Klein–Gordon levels of a spinless particle in a logarithmically softened charge, from both sides

In the continuum in three dimensions (ħ = c = 1, unit mass), (E − V)²ψ = (1 − ∇²)ψ with V = −0.5 ln(1 + 1/r). Bound the lowest positive E for ℓ = 0, ℓ = 1 and ℓ = 2. Errors are relative to the binding energy 1 − E.

Bounds are rounded outwards (lower ones down, upper ones up). Errors come from the printed numbers.

In each sector, and for any φ(r), completing a square gives 1 − ∇² ≥ M = 1 + φ′ + (2ℓ + 2)φ/r − φ². A solution needs (E − V)² ≥ M somewhere, and V ≤ 0, so E ≥ inf L with L = V + √M. From above, a trial energy E < 1 is at or above the level once ⟨(E − V)²⟩ ≥ 1 + ⟨p²⟩ in some state, so any reduced radial function u gives E ≤ ⟨V⟩ + √(1 + ⟨p²⟩ − ⟨V²⟩ + ⟨V⟩²). From a simple start, and with coefficients from convex optimization, each step adds the term that does best and can be rounded and proved in interval arithmetic, with near ties going to the shorter formula. A few of the others, picked by rank, are compared with it, using unrounded and uncertified optima. The tables give L at a few radii, the lower bound's error, and the time to round and prove it. Errors are measured from the middle of a validated node count's interval.

Take ℓ = 0.
1. With φ = 0.39, M = 0.78/r + 0.8479 and L ≥ 0.9086, tightest at r ≈ 2.8.
2. Adding 1/(0.5 + r) removes 98% of the error. That gain would be 83% as large with r/(0.25 + r²) and 52% with r e^(−0.1r). With φ = 0.4038 − 0.1309/(0.5 + r), M = 0.8076/r + 0.83694556 − 0.2618/(r(0.5 + r)) + 0.10571484/(0.5 + r) + 0.11376519/(0.5 + r)² and L ≥ 0.91478, tightest at r ≈ 1.2 and 5.0.
3. Adding r/√(0.04 + r²) removes 74% of the error. That gain would be 63% as large with 1/(0.2 + r) and 4.8% with r/(5 + r). With φ = 0.3284 − 0.1315/(0.5 + r) + 0.07516r/√(0.04 + r²), φ′ + 2φ/r = 0.6568/r − 0.526(1 + r)/(r(1 + 2r)²) + 0.3758(3 + 50r²)/(1 + 25r²)^(3/2) and L ≥ 0.914879, tightest at r ≈ 1.1 and 4.6.
4. Adding r e^(−5r) removes 52% of the error. That gain would be 88% as large with r/√(0.25 + r²) and 9.7% with 1/(2 + r). With φ = 0.339 − 0.1322/(0.5 + r) + 0.06462r/√(0.04 + r²) − 0.033r e^(−5r), φ′ + 2φ/r = 0.678/r − 0.5288(1 + r)/(r(1 + 2r)²) + 0.3231(3 + 50r²)/(1 + 25r²)^(3/2) + 0.033(5r − 3)e^(−5r) and L ≥ 0.914897, tightest at r ≈ 1.6 and 7.3.
A node count gives 0.9149138 < E < 0.9149139.
step | L(0.5) | L(1.7) | L(3.4) | L(6.1) | L(10) | error | time
1 | 1.0024 | 0.9118 | 0.9090 | 0.9119 | 0.9146 | 7.4% | 20 ms
2 | 0.91631 | 0.91480 | 0.91479 | 0.91479 | 0.91480 | 0.16% | 80 ms
3 | 0.915743 | 0.914892 | 0.914883 | 0.914882 | 0.914895 | 0.041% | 0.2 s
4 | 0.914978 | 0.914898 | 0.914907 | 0.914898 | 0.914899 | 0.020% | 0.3 s
u = r e^(−0.36r) has ⟨p²⟩ = 81/625 = 0.1296, ⟨V⟩ ≈ −0.143705 and ⟨V²⟩ ≈ 0.029005, so the root is about 1.058889 and E ≤ 0.91519 (0.32%). u = r^1.06 e^(−0.387r) has ⟨p²⟩ ≈ 0.1337223, ⟨V⟩ ≈ −0.1460109 and ⟨V²⟩ ≈ 0.0293981, so the root is about 1.0609634 and E ≤ 0.914953 (0.046%). The Schrödinger level, near 0.92025 with its rest mass, is too high by about 6.3%.

Take ℓ = 1. As V ≥ −0.5/r, N = ½ + √(2.25 − 0.25) ≈ 1.91421 gives E ≥ N/√(N² + 0.25) ≥ 0.9675 (16%).
1. With φ = 0.23, M = 0.92/r + 0.9471 and L ≥ 0.97168, tightest at r ≈ 8.6.
2. Adding r/(0.5 + r) removes 99% of the error. That gain would be 98% as large with r/(1 + r²). With φ = 0.09 + 0.144597r/(0.5 + r), M = 0.36/r + 0.9919 + 0.722985/(0.5 + r) − 0.02602746r/(0.5 + r) − 0.144597r/(0.5 + r)² − 0.020908292409r²/(0.5 + r)² and L ≥ 0.9720924, tightest at r ≈ 6.4 and ∞.
3. Adding 1/(1 + r) removes 91% of the error. That gain would be 99.8% as large with r/√(1 + r²). With φ = 0.072 + 0.162578r/(0.5 + r) + 0.009403/(1 + r), φ′ + 4φ/r = 0.288/r + 0.325156(5 + 8r)/(1 + 2r)² + 0.009403(4 + 3r)/(r(1 + r)²) and L ≥ 0.97209625, tightest at r ≈ 3.7 and 11.
A node count gives 0.972096631 < E < 0.972096633.
step | L(3) | L(6.1) | L(10) | L(16) | L(30) | error | time
1 | 0.97588 | 0.97191 | 0.97171 | 0.97199 | 0.97243 | 1.5% | 20 ms
2 | 0.9721272 | 0.9720925 | 0.9720938 | 0.9720949 | 0.9720949 | 0.015% | 70 ms
3 | 0.97209660 | 0.97209635 | 0.97209626 | 0.97209632 | 0.97209658 | 0.0014% | 0.2 s
u = r² e^(−0.23r) has ⟨p²⟩ = 0.0529, ⟨V⟩ ≈ −0.0536277 and ⟨V²⟩ ≈ 0.0036393, so the root is about 1.0257371 and E ≤ 0.972110 (0.048%). u = r^2.06 e^(−0.234r) has ⟨p²⟩ ≈ 0.0516276699, ⟨V⟩ ≈ −0.0530395169 and ⟨V²⟩ ≈ 0.0035365339, so the root is about 1.0251362477 and E ≤ 0.972096731 (0.00035%).

Take ℓ = 2. As V ≥ −0.5/r, N = ½ + √(6.25 − 0.25) ≈ 2.94949 gives E ≥ N/√(N² + 0.25) ≥ 0.98593 (6.6%).
1. With φ = 0.16, M = 0.96/r + 0.9744 and L ≥ 0.986738, tightest at r ≈ 18.
2. Adding r/(4 + r²) removes 99% of the error. That gain would be 97% as large with 1/(1 + r). With φ = 0.16192 − 0.04598r/(4 + r²), M = 0.97152/r + 0.9737819136 − 0.32186/(4 + r²) + 0.0148901632r/(4 + r²) + 0.0898458396r²/(4 + r²)² and L ≥ 0.98680145, tightest at r ≈ 28.
A node count gives 0.986802390 < E < 0.986802391.
step | L(7) | L(14) | L(21) | L(30) | L(50) | error | time
1 | 0.987532 | 0.986763 | 0.986747 | 0.986800 | 0.986894 | 0.49% | 20 ms
2 | 0.9868146 | 0.98680149 | 0.98680150 | 0.98680146 | 0.98680171 | 0.0071% | 0.1 s
u = r³ e^(−0.16r) has ⟨p²⟩ = 16/625 = 0.0256, ⟨V⟩ ≈ −0.0258555888 and ⟨V²⟩ ≈ 0.0007909515, so the root is about 1.0126586592 and E ≤ 0.98680308 (0.0052%). u = r^3.05 e^(−0.162r) has ⟨p²⟩ ≈ 0.0253919769, ⟨V⟩ ≈ −0.0257551074 and ⟨V²⟩ ≈ 0.0007825740, so the root is about 1.0125575186 and E ≤ 0.986802412 (0.00016%).

Without the node counts, the best bounds above put the steps from one of these levels to the next between 0.057143 and 0.057200, and between 0.0147047 and 0.0147062.